Certified correlations of a spin-½ Heisenberg strip with three sites, two squares and seven pentagons per cell

Each cell n ∈ ℤ has spins aₙ, bₙ and cₙ of length ½ (ħ = 1), and

H = Σₙ [aₙ·bₙ + aₙ·cₙ + aₙ·bₙ₊₁ + bₙ·cₙ₊₁ + cₙ·cₙ₊₁ + cₙ·aₙ₊₂].

Bound the mean of O = bₙ·cₙ, averaged over n, in every ground state, and then other correlations.

Bounds are rounded outwards (lower ones down, upper ones up). Widths come from the printed bounds.

The spectrum of O runs from −0.75 to 0.25. A matrix-product state of bond dimension χ = 48 has energy at most U = −1.6688 per cell. A ground state of H is a trial state for H + tΣₙO, so if that operator's energy is at least L(t), then t⟨O⟩ ≥ L(t) − U.

For t = 2, that operator is the sum of the translates of

K = 0.5 a₁·b₁ + 0.5 a₂·b₂ + 0.75 a₁·c₁ + 0.25 a₂·c₂ + a₁·b₂ + b₁·c₂ + c₁·c₂ + c₁·a₃ + 1.5 b₁·c₁ + 0.5 b₂·c₂.

The sectors of K begin at −2.493 for total spin ½, −2.139 for 3/2, −0.763 for 5/2 and 2 for 7/2. So ⟨O⟩ ≥ (−2.493 + 1.6688)/2 ≥ −0.413.

Averaged over translations, any state's density matrix on the consecutive sites c₁, a₂, b₂, c₂, a₃, b₃, c₃, a₄, b₄, c₄, a₅ (written c₁…a₅) has equal marginals on its first and last eight spins. Minimizing the energy over all such matrices, at round values of t picked with hindsight from the optimization below, gives:

t | L(t) | ⟨O⟩
−5 | −2.852 | ≤ 0.237
−2 | −2.142 | ≤ 0.237
−1 | −1.924 | ≤ 0.256
0.5 | −1.715 | ≥ −0.093
1 | −1.746 | ≥ −0.078
2 | −2.085 | ≥ −0.209

With t optimized for each side, and shown rounded, the interval closes as follows. Each row rests on separate certificates, which are not printed. At infinite t, H drops out, which leaves a bound on O alone, such as an end of its spectrum. Widths are fractions of the operator's spectral range.

best cluster tried of each length, by L(0) | L(0) | best t (lower, upper) | ⟨O⟩ | width | time
a₁…a₃ | −2.25001 | 2.876, −∞ | −0.344 to 0.25 | 59% | 0.1 s
a₁…b₃ | −2.25001 | 2.75, −∞ | −0.332 to 0.25 | 58% | 0.1 s
b₁…a₄ | −1.882 | 1.53, −5.5 | −0.239 to 0.242 | 48% | 0.2 s
b₁…b₄ | −1.781 | 0.962, −4.0 | −0.138 to 0.238 | 38% | 0.6 s
c₁…a₅ | −1.747 | 0.797, −3.0 | −0.072 to 0.235 | 31% | 2 s

Without any U, c₁…a₅ allows −0.75 to 0.25; with U = −1.045 (χ = 1), −0.517 to 0.25; with U = −1.348 (χ = 2), −0.346 to 0.25; with U = −1.559 (χ = 4), −0.184 to 0.25; with U = −1.628 (χ = 8), −0.118 to 0.245.

The same method bounds other means. The last two columns, from the density matrix that gives L(0) and from the trial state, are uncertified.

operator | spectral range | proved on c₁…a₅ | width | at L(0) | trial state
aₙ·bₙ | 1 | −0.684 to −0.002 | 68% | −0.478 | −0.556
aₙ·cₙ | 1 | −0.403 to −0.041 | 36% | −0.226 | −0.262
aₙ·bₙ₊₁ | 1 | −0.577 to 0.178 | 76% | −0.122 | −0.026
bₙ·cₙ₊₁ | 1 | −0.507 to −0.128 | 38% | −0.342 | −0.287
cₙ·cₙ₊₁ | 1 | −0.445 to −0.014 | 43% | −0.271 | −0.306
cₙ·aₙ₊₂ | 1 | −0.503 to −0.097 | 41% | −0.307 | −0.233
bₙ·cₙ | 1 | −0.072 to 0.235 | 31% | 0.125 | 0.163
cₙ·aₙ₊₁ | 1 | −0.088 to 0.208 | 30% | 0.098 | 0.116
bₙ·aₙ₊₁ | 1 | −0.163 to 0.189 | 35% | 0.034 | 0.026

The signs of ⟨aₙ·bₙ₊₁⟩, ⟨bₙ·cₙ⟩, ⟨cₙ·aₙ₊₁⟩ and ⟨bₙ·aₙ₊₁⟩ stay open.